Glauber dynamics of the hard-core gas on the dice lattice

Every site of the dice lattice (each hub site has 6 neighbours; each rim site has 3 neighbours) has a particle (●) or none (○). A configuration's weight has a factor 0 per bond with both ends occupied and 1/2 per particle. At rate 1 each site is redrawn given the rest. Bound the generator's least nonzero decay rate Δ, for all large periodic systems whose sides are multiples of 6 cells.

All bounds and ranges are rounded outwards (lower limits down, upper ones up). The percentage width comes from the printed bounds.

Dobrushin's bound. A one-site difference between two coupled copies heals at rate 1. It spreads to a neighbour no faster than its influence, the total variation by which it changes that neighbour's law. So Δ ≥ 1 − Σ influence. Throughout, outside neighbours are treated as independent, even if shared or adjacent, which only adds cases. A site's law, as one neighbour (the partner) changes, with one row for each value of its odds:
other neighbours | odds ●:○ without the partner | P(●) if the partner is ●, ○ | influence
hub site:
●●●●● | 0:1 | 0, 0 | 0
○○○○○ | 1:2 | 0, 1/3 | 1/3
rim site:
●● | 0:1 | 0, 0 | 0
○○ | 1:2 | 0, 1/3 | 1/3
Here weighting hub and rim sites 7:5 multiplies each term by the neighbour's weight over the site's, and 1 − max((30/7)·1/3, (21/5)·1/3) is −3/7, so it fails.

Pairs. Minus the generator is a sum H of projectors hₓ = 1 − (conditional average over site x), which commute unless adjacent, so H² ≥ H + Σ{h,h′} over bonds. Also {h,h′} ≥ −c(th + h′/t) for any t > 0, with c the two sites' maximal correlation given the rest. The largest distinct values:
their odds without each other | joint weights | c²
1:2, 1:2 | [[0,1], [1,2]] | 1²/(1·3·1·3) = 1/9
So the largest c equals the largest influence, and this gains nothing on Dobrushin.

Clusters. A semidefinite program shares the products in H² among the bonds and the connected sets of k sites, so that each set's Σb{h,h′} + Σah is ≥ 0 for every boundary. Then Δ ≥ 1 − Σa, summed over the sets that contain a site.
k | shapes | boundary cases | Δ ≥ (each a constant) | Δ ≥ (each a depends on the neighbours) | unknowns in the latter | seconds
2 | 1 | 3 | fails (≈ −0.41) | fails (≈ −0.41) | 2 | 0.01
3 | 2 | 13 | fails (≈ −0.18) | fails (≈ −0.18) | 10 | 0.02
4 | 4 | 37 | fails (≈ −0.0083) | fails (≈ −0.0083) | 25 | 0.06
5 | 7 | 120 | 0.0773 | 0.0773 | 68 | 0.4
Without the positive products of non-neighbours, k = 5 gives none.

Upper bound. Δ ≤ ⟨H²⟩/⟨H⟩ for any test function. Take Σεₓuₓ, with u = 1, 0 on ●, ○ and ε alternating in sign, of size 2:1 on hub and rim sites. With dₓ = hₓuₓ, the ratio is 1 + 2Σ_bonds Re(ε*ε′)⟨dd′⟩/Σ_sites |ε|²⟨d²⟩. Each average lies between its extremes over all boundary conditions of a surrounding patch:
patch | ⟨d²⟩ hub | ⟨d²⟩ rim | ⟨dd′⟩ | Δ ≤
9 sites (0.02 s) | 0.028 to 0.194 | 0.086 to 0.223 | 0.006 to 0.0556 | 0.883
14 sites (0.03 s) | 0.028 to 0.0793 | 0.086 to 0.204 | 0.006 to 0.0193 | 0.802
20 sites (0.5 s) | 0.028 to 0.0793 | 0.128 to 0.195 | 0.006 to 0.0164 | 0.797
Per cell, the last is 1 + (−24·0.006)/(4·0.0793 + 2·0.195). So 0.0773 ≤ Δ ≤ 0.797, a width of 90% of the upper bound.